Lower bounds from spin-reflection positivity for a C₁₀H₁₀ non-Kekulé diradical with one square in the Pariser–Parr–Pople model

The molecule is C₁₀H₁₀, with the SMILES [CH2]C=CC([CH2])=CC1=CC=C1. Its 10 carbons, numbered in that order, have one π orbital each, and the 10 bonds are 1–2–3–4–5, 6–7–8–9–10, 4–6 and 7–10. The Hamiltonian is H = −t Σ hᵢⱼ + U Σ nᵢ↑nᵢ↓ + Σ Vᵢⱼ(nᵢ − 1)(nⱼ − 1), where hᵢⱼ = Σσ (c†ᵢσ cⱼσ + h.c.) hops along a bond. Here t = 2.4 eV and U = 8 eV. The geometry is idealized as flat, with bonds of 1.4 Å, regular rings, radial bonds from the rings and 120° angles in the chains; 1–2–3–4, 2–3–4–6, 3–4–6–7 and 4–6–7–10 are trans. The last sum has each pair of atoms once. At r Å apart, Vᵢⱼ is the screened form U/(2√(1 + 0.6117r²)) rounded to 0.01 eV, which at the shortest distances gives 2.70 eV at 1.40 Å, 2.17 eV at 1.98 Å and 1.87 eV at 2.42 Å.

E(M) is the lowest energy of this finite lattice model with 10 π electrons and Sᶻ = M, that is, with total spin at least M. We certify these energies and the spin gap.

Bounds are rounded outwards (lower ones down, upper ones up), unless marked ≈. Differences and percentages come from the printed numbers, and errors marked < are rounded up.

Atoms 1, 3, 5, 6, 8 and 10 form one sublattice, against four in the other, and we start from half the difference, M = 1. Exchange particles and holes for the down spins, with a sign on one sublattice. A state becomes a 210×210 matrix W, indexed by the occupations a of six up electrons and b of six down holes. H acts as L(W) = TW + WT + D∘W, where T is the spinless hopping, ∘ multiplies entries, and D(a, b) = ½Σᵢⱼ Vᵢⱼ(aᵢ − bᵢ)(aⱼ − bⱼ) with Vᵢᵢ = 8 eV. Moving one electron from atom 1 to 2 costs D = 8 − 2.7 = 5.3 eV. The matrix V has no eigenvalue below 4.65 eV, so the cross term −a·Vb is minus a Gram matrix.

Replacing a Hermitian W by |W| can't raise that term and changes no other, so some lowest state has W₀ ⪰ 0 (Lieb). If W ≻ 0 and L(W) ⪰ eW, then E(1) tr(W₀W) = tr(W₀L(W)) ≥ e tr(W₀W). This matrix form of Barta's bound needs only 210×210 factorizations for 44,100 amplitudes. The Hückel levels are ±5.347, ±4.395, ±2.870, ±1.205 and 0 (twice) eV. W = 1 has L(W) = 2T, so the lowest six give e ≈ 2×(−13.817) = −27.634 eV. The best determinant found gives −16.16769 eV and a converged Lanczos vector −17.54793 eV. Errors below are measured from the latter, as shares of the correlation energy between the two, 1.38024 eV.

The matrix exp(−βT) is a projected spin-density-wave state, and multiplying its entries by exp(−gD), a Jastrow factor, keeps it positive (β and g are in 1/eV). With tr W² = 1 and δ = 10⁻⁷ added to the diagonal, the largest e and the Rayleigh quotient bracket E(1) (a dash is below −100):

β | g = 0 | g = 0.02 | g = 0.05 | g = 0.07 | g = 0.1
0.2 | [−19.8, −14.5] | [−20.1, −14.0] | [−20.7, −13.0] | [−21.2, −12.2] | [−21.8, −11.1]
0.4 | [–, −16.1] | [−50, −16.4] | [−19.0, −16.4] | [−18.8, −16.1] | [−19.5, −15.4]
0.5 | [–, −16.0] | [−75, −16.5] | [−22.4, −16.83] | [−18.45, −16.74] | [−19.0, −16.2]
1 | [–, −15.3] | [–, −16.1] | [−44, −16.96] | [−31, −17.20] | [−24.8, −17.14]
2 | [–, −15.0] | [–, −15.8] | [−68, −16.78] | [−53, −17.09] | [−41, −17.16]
5 | [–, −14.9] | [–, −15.7] | [–, −16.67] | [−84, −17.00] | [−78, −17.09]

The best lower bound here, at β = 0.5 and g = 0.07, errs by 65%, and the best upper bound, at β = 1 and g = 0.07, by 25%. The latter state's own lower bound is worse than that of W = 1. Lanczos vectors grown from W = 1 needn't be positive, so δ is tuned for their lower bounds.

steps | least eigenvalue of W | δ | E(1) ≥ | error | E(1) ≤ | error
4 | −0.03 | 0.1 | −21.00 | 250% | −14.984 | 186%
8 | −0.007 | 0.1 | −19.44 | 137% | −17.139 | 30%
12 | −0.03 | 0.3 | −22.68 | 372% | −17.487 | 4.4%
16 | −0.004 | 0.1 | −22.31 | 345% | −17.5433 | 0.34%
24 | −4×10⁻⁵ | 3×10⁻⁴ | −17.85 | 22% | −17.54791 | 0.0014%
32 | −4×10⁻⁶ | 3×10⁻⁵ | −17.628 | 5.8% | −17.54793 | <0.0008%

After 91 Lanczos steps, W's eigenvalues begin 0.882, 0.239, 0.202, 0.167 and 0.163. With δ = 10⁻⁹ it proves −17.54794 ≤ E(1) ≤ −17.54793 eV, in 0.5 s. Other sectors go the same way.

M | size of W | free electrons | E(M) ≥ | E(M) ≤ | E(M) − E(M − 1)
0 | 252 | −27.634 | −17.5480 | −17.5479 | –
1 | 210 | −27.634 | −17.5480 | −17.5479 | [−0.0001, 0.0001]
2 | 120 | −25.224 | −16.0381 | −16.0380 | [1.5098, 1.5100]
3 | 45 | −19.484 | −12.3806 | −12.3805 | [3.6574, 3.6576]
4 | 10 | −10.694 | −6.7470 | −6.7469 | [5.6335, 5.6337]
5 | 1 | 0.000 | 0.0000 | 0.0000 | [6.7469, 6.7470]

So E(1) belongs to a triplet, no state lies more than 0.0001 eV below it, and the lowest state of higher spin is 1.5098 to 1.5100 eV above it, against 2.410 eV for free electrons.